Temple's inequality for the spin-1/2 XXZ model on a graph of six sites and nine bonds

The bonds ⟨ij⟩ are 1–2, 1–3, 2–4, 2–5, 3–4, 3–5, 4–5, 4–6, 5–6. H = Σ J [Δ SᵢᶻSⱼᶻ − SᵢˣSⱼˣ − SᵢʸSⱼʸ], in the sector whose total Sᶻ is N below its maximum. Enclose the lowest eigenvalue E₀ for
  (a) N = 2; J = 8 on 4–5, 4–6, 5–6 and 4 elsewhere; Δ = 3
  (b) N = 2; J = 8 on 4–5 and 4 elsewhere; Δ = −2

Bounds on energies and overlaps are rounded outwards (lower ones down, upper ones up). Percentages come from the rounded numbers as printed.

(a) No off-diagonal element is positive, so by Perron–Frobenius some ground state is nonnegative and has every symmetry. Up to the site permutations (2 3) and (4 5), the amplitudes (with their weights) are ψ₁ on ↓↓↑↑↑↑ (2), ψ₂ on ↓↑↑↓↑↑ (2), ψ₃ on ↓↑↑↑↑↓ (1), ψ₄ on ↑↓↓↑↑↑ (1), ψ₅ on ↑↓↑↓↑↑ (4), ψ₆ on ↑↓↑↑↑↓ (2), ψ₇ on ↑↑↑↓↓↑ (1), ψ₈ on ↑↑↑↓↑↓ (2). The weight w counts the configurations that share an amplitude. H is symmetric for the squared norm Σ wψ², and ⟨H⟩ = Σ wψ(Hψ)/Σ wψ². On the amplitudes, H acts as
  (Hψ)₁ = 18ψ₁ − 4ψ₂ − 2ψ₄
  (Hψ)₂ = −4ψ₁ − 16ψ₂ − 4ψ₃ − 4ψ₅
  (Hψ)₃ = −8ψ₂ − 4ψ₆
  (Hψ)₄ = −4ψ₁ − 8ψ₅
  (Hψ)₅ = −2ψ₂ − 2ψ₄ − 10ψ₅ − 4ψ₆ − 2ψ₇
  (Hψ)₆ = −2ψ₃ − 8ψ₅ − 6ψ₆ − 4ψ₈
  (Hψ)₇ = −8ψ₅ − 12ψ₇ − 8ψ₈
  (Hψ)₈ = −4ψ₆ − 4ψ₇ − 4ψ₈

Delete row and column 5. What is left maps (1, 4, 2, 1, 1, 2, 1) to (0, −76, −36, −4, −14, −32, −16), so none of its levels is below the smallest entry-by-entry ratio of the second vector to the first (Barta). By interlacing, the second level of these equations is at least β = −19. Then ⟨(H − E₀)(H − β)⟩ ≥ 0 gives E₀ ≥ ⟨H⟩ − σ²/(β − ⟨H⟩), for a state of variance σ² with ⟨H⟩ < β (Temple), while E₀ ≤ ⟨H⟩.

ψ = (0, 4, 2, 1, 2, 2, 3, 1) has Hψ = (−18, −80, −40, −16, −44, −36, −60, −24), and
  ⟨ψ|ψ⟩ = 32 + 4 + 1 + 16 + 8 + 9 + 2 = 72
  ⟨ψ|Hψ⟩ = −640 − 80 − 16 − 352 − 144 − 180 − 48 = −1460
  ⟨Hψ|Hψ⟩ = 648 + 12800 + 1600 + 256 + 7744 + 2592 + 3600 + 1152 = 30392
So ⟨H⟩ = −1460/72 = −365/18 ≤ −20.2777 and σ² = 30392/72 − (1460/72)² ≈ 10.9228. In terms of the three sums, Temple's bound is (β⟨ψ|Hψ⟩ − ⟨Hψ|Hψ⟩)/(β⟨ψ|ψ⟩ − ⟨ψ|Hψ⟩), so E₀ ≥ [−19·(−1460) − 30392]/[−19·72 + 1460] = −663/23 ≥ −28.8261.

ψ = (2, 16, 8, 4, 9, 7, 13, 5) has Hψ = (−36, −332, −156, −80, −184, −150, −268, −100), and
  ⟨ψ|ψ⟩ = 8 + 512 + 64 + 16 + 324 + 98 + 169 + 50 = 1241
  ⟨ψ|Hψ⟩ = −144 − 10624 − 1248 − 320 − 6624 − 2100 − 3484 − 1000 = −25544
  ⟨Hψ|Hψ⟩ = 2592 + 220448 + 24336 + 6400 + 135424 + 45000 + 71824 + 20000 = 526024
So ⟨H⟩ = −25544/1241 ≤ −20.5834 and σ² = 526024/1241 − (25544/1241)² ≈ 0.1947. Then E₀ ≥ [−19·(−25544) − 526024]/[−19·1241 + 25544] ≥ −20.7064. This state's squared overlap with the ground state is at least (β − ⟨H⟩)/(β − E₀) (Eckart), and so by the lower bound at least 0.927.

Hence −20.7064 ≤ E₀ ≤ −20.5834, a gap of 1.4% of the trial energy's depth below the best unsymmetrized configuration (at −12). Numerically (uncertified) E₀ ≈ −20.5911, so the lower bound has 94% of the slack.

(b) Now
  (Hψ)₁ = −8ψ₁ − 4ψ₂ − 2ψ₄
  (Hψ)₂ = −4ψ₁ + 4ψ₂ − 2ψ₃ − 4ψ₅
  (Hψ)₃ = −4ψ₂ − 4ψ₃ − 4ψ₆
  (Hψ)₄ = −4ψ₁ + 4ψ₄ − 8ψ₅
  (Hψ)₅ = −2ψ₂ − 2ψ₄ − 2ψ₆ − 2ψ₇
  (Hψ)₆ = −2ψ₃ − 4ψ₅ − 4ψ₈
  (Hψ)₇ = −8ψ₅ + 4ψ₇ − 4ψ₈
  (Hψ)₈ = −4ψ₆ − 2ψ₇ − 4ψ₈

Delete row and column 2. What is left maps (4, 3, 3, 3, 4, 3, 4) to (−38, −28, −28, −20, −34, −28, −38), so β = −19/2.

ψ = (4, 2, 2, 2, 1, 1, 1, 1) has Hψ = (−44, −16, −20, −16, −12, −12, −8, −10), and
  ⟨ψ|ψ⟩ = 32 + 8 + 4 + 4 + 4 + 2 + 1 + 2 = 57
  ⟨ψ|Hψ⟩ = −352 − 64 − 40 − 32 − 48 − 24 − 8 − 20 = −588
  ⟨Hψ|Hψ⟩ = 3872 + 512 + 400 + 256 + 576 + 288 + 64 + 200 = 6168
So ⟨H⟩ = −588/57 = −196/19 ≤ −10.3157 and σ² = 6168/57 − (588/57)² ≈ 1.7950. Then E₀ ≥ [−(19/2)·(−588) − 6168]/[−(19/2)·57 + 588] = −388/31 ≥ −12.5162.

ψ = (15, 6, 6, 6, 4, 4, 3, 3) has Hψ = (−156, −64, −64, −68, −38, −40, −32, −34), and
  ⟨ψ|ψ⟩ = 450 + 72 + 36 + 36 + 64 + 32 + 9 + 18 = 717
  ⟨ψ|Hψ⟩ = −4680 − 768 − 384 − 408 − 608 − 320 − 96 − 204 = −7468
  ⟨Hψ|Hψ⟩ = 48672 + 8192 + 4096 + 4624 + 5776 + 3200 + 1024 + 2312 = 77896
So ⟨H⟩ = −7468/717 ≤ −10.4156 and σ² = 77896/717 − (7468/717)² ≈ 0.1564. Then E₀ ≥ [−(19/2)·(−7468) − 77896]/[−(19/2)·717 + 7468] ≥ −10.5865. This state's squared overlap with the ground state is at least 0.842.

Hence −10.5865 ≤ E₀ ≤ −10.4156, a gap of 7.1% of the trial energy's depth below the best unsymmetrized configuration (at −8). Numerically E₀ ≈ −10.4278, so the lower bound has 93% of the slack.